Frustrating spins 1 on a 7-site fragment of the triangular lattice

All 7 sites have spin s = 1. H = Σ J Sᵢ·Sⱼ over 8 bonds:
J = 1 on 1–2, 2–3, 3–4, 4–5, 5–6, 5–7
J = x on 3–5, 6–7
As x rises from 0, bound the first point x* at which the ground state's total spin changes.

Bounds are rounded outwards (lower ones down, upper ones up), and the intercepts and slopes of the states' lines are rounded up. Percentages come from the printed bounds.

Write H = A + xB. For x ≤ 0, Lieb–Mattis applies to the sublattices {1,3,5} and {2,4,6,7}, of spins 3×1 = 3 and 4×1 = 4, so S = 1. Let E be the lowest energy with S = 1, and F that of the other 7 sectors. Certified diagonalization (<0.1 s) gives, at x = 0:
S | multiplets | energy ≥ | slope ⟨B⟩ ≤
0 | 36 | −7.371 | −0.195
1 | 91 | −8.333 | 1.778
2 | 105 | −7.949 | 1.560
3 | 84 | −6.795 | 1.295
4 | 49 | −4.601 | 1.366
The 3 sectors left out have energy ≥ −1.665.

Split B into solvable pieces:
  S₃·S₅ ≥ −1×(1 + 1) = −2
  S₆·S₇ ≥ −1×(1 + 1) = −2
So B ≥ −2 − 2 = −4. By Weyl, F ≥ −7.949 − 4x while E's state at x = 0 gives E ≤ −8.332 + 1.778x, so x* ≥ 0.383/5.778 ≥ 0.0662.

E and F are concave, so they lie above their chords and below their states' lines ⟨A⟩ + x⟨B⟩. The spin holds while one of E's lines is under F's chords, and has changed once one of F's lines is under E's chords. A coarse scan first finds the spin changed at x = 0.5, so start there.
x = 0.5: E ≥ −7.485 with line −8.277 + 1.586x, and F ≥ −7.507 (S = 0) with line −7.316 − 0.38x.
  −8.277 + 1.586x minus F's chord is −0.328 at 0 and 0.023 at 0.5, so x* ≥ 0.5×0.328/0.351 ≥ 0.467.
  −7.316 − 0.38x minus E's chord is 1.017 at 0 and −0.021 at 0.5, so x* ≤ 0.5×1.017/1.038 ≤ 0.490.
x = 0.48: E ≥ −7.516 with line −8.2827 + 1.5975x, and F ≥ −7.4995 (S = 0) with line −7.3222 − 0.3691x.
  [0, 0.48] is safe: at worst, at 0.48, −7.515 < −7.500.
  −8.2827 + 1.5975x minus F's chord is −0.0164 at 0.48 and 0.02305 at 0.5, so x* ≥ 0.48 + 0.02×0.0164/0.03945 ≥ 0.4883.
  −7.3222 − 0.3691x minus E's chord is 0.016632 at 0.48 and −0.02175 at 0.5, so x* ≤ 0.48 + 0.02×0.016632/0.038382 ≤ 0.4887.

So 0.4883 ≤ x* ≤ 0.4887. The width is 0.082% of the lower end, and Weyl's bound reached 14% of that end. To first order in x, S = 0 would cross at (−7.371 + 8.333)/(1.778 + 0.195) ≈ 0.488. Classical spins start to cant near 0.500. Further diagonalization finds a ground state with S = 0 at x = 0.49, 0.5, 1, 1.5 and 2; S = 1 at x = 3, 5 and 10.